Bound states of a waveguide junction with three leads

· · · · · · A →
· · · · B · C ·
· · · · D · E F
· · G H I J K ·
← L M N · · · ·
· O · ↓ · · · ·

A to O are unit squares. Each arrow continues its row or column to infinity. With hard walls, bound the eigenvalues λₙ of −∇² below the continuum.

Bounds are rounded outwards (lower ones down, upper ones up). Gaps and binding energies come from the printed numbers.

The leads are 1 wide, so the continuum's edge is π² = 9.869604. Cutting off the leads and separating these pieces, with Neumann conditions on all sides that aren't entirely wall, can only lower any level that lies below the edge:

piece | size | hard on | levels/π²
A | 1×1 | left, top | (1/2)² + (1/2)² = 1/2; too high: (1/2)² + (3/2)² = 5/2
BD | 1×2 | left, right, top | too high: 1 + (1/4)² = 17/16
C | 1×1 | left, right | too high: 1 + 0 = 1
EF | 2×1 | left, right | (1/2)² + 0 = 1/4; too high: 1 + 0 = 1
GM, LO | 1×2 | bottom, top | 0 + (1/2)² = 1/4; too high: 0 + 1 = 1
HN | 1×2 | top | 0 + (1/4)² = 1/16; 0 + (3/4)² = 9/16; too high: 1 + (1/4)² = 17/16
I | 1×1 | bottom | 0 + (1/2)² = 1/4; too high: 1 + (1/2)² = 5/4
J | 1×1 | bottom, top | too high: 0 + 1 = 1
K | 1×1 | right, bottom | (1/2)² + (1/2)² = 1/2; too high: (1/2)² + (3/2)² = 5/2

With eight values below 1, at most eight levels lie there. Hard walls around GHMN (2×2, with 1/2) prove at least one.

Cut each lead off. A hard wall at the cut raises the levels. A Robin wall with the coefficient κ = √(t − ε), where t is that lead's threshold, can only lower any level that lies below the energy ε. With ε at the edge, finite elements (Lehmann–Goerisch from below, Ritz from above) bracket the count:

lead kept, in widths | Robin levels ≥ | hard levels ≤ | count | time
0 | 4.032, 7.007, 7.584, 7.900, 8.418, 9.514, 10.38 | 4.466, 7.627, 7.875, 9.162, 10.54 | 4 to 6 | 0.4 s
1/2 | 4.252, 7.516, 7.694, 8.080, 9.002, 9.709, 10.37 | 4.288, 7.591, 7.789, 8.381, 9.889 | 4 to 6 | 0.5 s
3/2 | 4.269, 7.561, 7.739, 8.181, 9.221, 9.767, 10.27 | 4.271, 7.567, 7.746, 8.204, 9.379, 10.10 | 5 to 6 | 0.6 s

Putting ε at each level gives the lower bounds below, and trial tails that decay at the rate κ give the upper ones. Binding is the edge minus the upper bound.

n | κ | lower | upper | binding/edge | gap/binding
1 | 2.366 | 4.26989 | 4.26993 | 56.7% | 0.00071%
2 | 1.518 | 7.56415 | 7.56435 | 23.4% | 0.0087%
3 | 1.458 | 7.74233 | 7.74256 | 21.6% | 0.011%
4 | 1.294 | 8.19199 | 8.19232 | 17.0% | 0.020%
5 | 0.7624 | 9.28800 | 9.28808 | 5.89% | 0.014%
6 | 0.2067 | 9.826745 | 9.826823 | 0.43% | 0.18%

So exactly six levels lie below the edge, and the hard walls miss one. The maps give the trial probabilities in percent (uncertified), with the sign of ψ, or ± where both signs matter.

n = 1, with 1% in the leads:
 ·  ·  ·  ·  · <1  ·
 ·  ·  · <1  · <1  ·
 ·  ·  · <1  · <1 <1
 · 20 25  1 <1 <1  ·
 1 26 26  ·  ·  ·  ·
<1  ·  ·  ·  ·  ·  ·

n = 2, with 2% in the leads:
  ·   ·   ·   ·   ·  <1   ·
  ·   ·   ·  <1   ·  +2   ·
  ·   ·   ·  +6   · +17  +3
  ·  −1  +8 +24  +7  +8   ·
−12  −7  ±1   ·   ·   ·   ·
 −2   ·   ·   ·   ·   ·   ·

n = 3, with 3% in the leads:
  ·   ·   ·   ·   ·  +1   ·
  ·   ·   ·  <1   ·  +6   ·
  ·   ·   ·  −1   · +35  +7
  ·  <1  −4  −6  ±1 +12   ·
+15  +5  −1   ·   ·   ·   ·
 +3   ·   ·   ·   ·   ·   ·

n = 4, with 8% in the leads:
  ·   ·   ·   ·   ·  <1   ·
  ·   ·   ·  +1   ·  −1   ·
  ·   ·   ·  +8   ·  −3  −1
  ·  −1  ±2 +26  +4  <1   ·
+32  ±3  −3   ·   ·   ·   ·
 +7   ·   ·   ·   ·   ·   ·

n = 5, with 32% in the leads:
  ·   ·   ·   ·   · +45   ·
  ·   ·   ·  <1   · +16   ·
  ·   ·   ·  <1   ·  ±2  <1
  ·  <1  <1  <1  −1  −4   ·
 <1  <1  <1   ·   ·   ·   ·
 <1   ·   ·   ·   ·   ·   ·

n = 6, with 68% in the leads:
  ·   ·   ·   ·   ·  <1   ·
  ·   ·   ·  <1   ·  <1   ·
  ·   ·   ·  <1   ·  <1  <1
  ·  −9  −3  <1  <1  <1   ·
 <1  ±2 +18   ·   ·   ·   ·
 <1   ·   ·   ·   ·   ·   ·